The saturation field of the spin-1 Heisenberg comb with single-ion anisotropy and biquadratic exchange

Each cell n ∈ ℤ has spins aₙ and bₙ of length 1 (ħ = 1), and

H = H₀ − h Sᶻ_total, with H₀ = Σₙ [−aₙ·aₙ₊₁ + 0.5 aₙ·bₙ − 0.5 [(aᶻₙ)² + (bᶻₙ)²] + 0.2 (aₙ·aₙ₊₁)²].

Bracket h_sat, the least h at which the polarized state is a ground state.

Bounds and percentage ranges are rounded outwards (lower ends down, upper ends up). Excesses come from the printed numbers.

The polarized state has ⟨H₀⟩ = −1 + 0.5 × 1 − 2 × 0.5 × 1 + 0.2 × 1 = −1.3 per cell. A magnon (one spin lowered by a step) of momentum k costs an eigenvalue of h + T, where the Hermitian matrix T has

T_aa = 2 − 2 cos k, T_bb = 0, T_ab = 0.5.

With u = cos k, det(h + T) = h² − 2uh + 2h − 0.25. This is (h − 0.5)(h + 0.5) at k = 0 and h² + 4h − 0.25 at k = π. Over all k, the largest root in h occurs at k = 0. Below it a magnon lowers the energy, so h_sat ≥ h₁ = 0.5, where det(h + T) = −(u − 1).

N magnons that change H₀ by E prove h_sat ≥ −E/N. A site named twice is lowered twice. On Bloch sums of the magnon pairs a₁b₁, a₁b₂, b₁b₁ and b₁a₂ with momentum 0, H₀ changes by [[2.5, −1, 0.5, −1], [−1, 2, 0, 0], [0.5, 0, −1, 0], [−1, 0, 0, 2]], with lowest level at most −1.0851, so h_sat ≥ 0.5425, above h₁. Each row below limits the span from the first magnon to the last, in sites ordered a₁, b₁, a₂, …, which cramps the larger N.

N | greatest span | states | momentum | mean span | h_sat ≥ | above h₁?
2 | 48 | 98 | 0 | 0.6 | 0.5580 | yes
3 | 24 | 648 | 0 | 9.4 | 0.5353 | yes
4 | 12 | 860 | 0 | 5.6 | 0.5529 | yes
5 | 8 | 756 | 0 | 5.1 | 0.5008 | yes
6 | 6 | 432 | 0 | 4.0 | 0.5418 | yes

The two magnons favour b₁b₁ (82%), a₁b₁ (4.4%) and a₁b₂ (1.8%), with the rest spread over other configurations.

From above, H is the sum of the translates of

K = −a₁·a₂ + (1/2) a₁·b₁ − (1/4) [(aᶻ₁)² + (aᶻ₂)²] − (1/2) (bᶻ₁)² + (1/5) (a₁·a₂)² − h[(1/2) (aᶻ₁ + aᶻ₂) + bᶻ₁],

whose polarized state lies below all its states with 1, 2, 3 and 4 magnons beyond h ≈ 0.608, 0.6224, 0.490 and 0.559 respectively (no larger number needs more than the highest of these), so h_sat ≤ 0.623. Longer runs of sites, and added terms that cancel between translates, give these upper bounds:

best cluster tried of each length | equal shares | best terms added | excess over 0.5580 | time
a₁b₁a₂ | 0.623 | 0.592 | 6.1% | 0.07 s
a₁…b₂ | 0.585 | 0.585 | 4.8% | 0.09 s
a₁…a₃ | 0.619 | 0.578 | 3.6% | 0.2 s
a₁…b₃ | 0.576 | 0.575 | 3.0% | 1 s

So 0.5580 ≤ h_sat ≤ 0.575, which exceeds h₁ by 11.6 to 15.0%. The lower bound comes from the row with N = 2 and greatest span 48, and the upper from the row a₁…b₃, by separate certificates that are not printed.

With coupling g on (aₙ·aₙ₊₁)², and 2, 3 and 4 magnons kept within spans of only 32, 16 and 10 sites, which can understate or hide their binding:

g | h₁ | reached at | from 2 to 4 magnons | best upper bound on a₁…b₃
0.1 | 0.5 | k = 0 | 0.5581 (N = 2) | 0.5750
0.3 | 0.5 | k = 0 | 0.5579 (N = 2) | 0.5748
0.4 | 0.5 | k = 0 | 0.5578 (N = 2) | 0.5747
0.6 | 0.5 | k = 0 | 0.5577 (N = 2) | 0.5746
0.8 | 0.5 | k = 0 | 0.5576 (N = 2) | 0.5745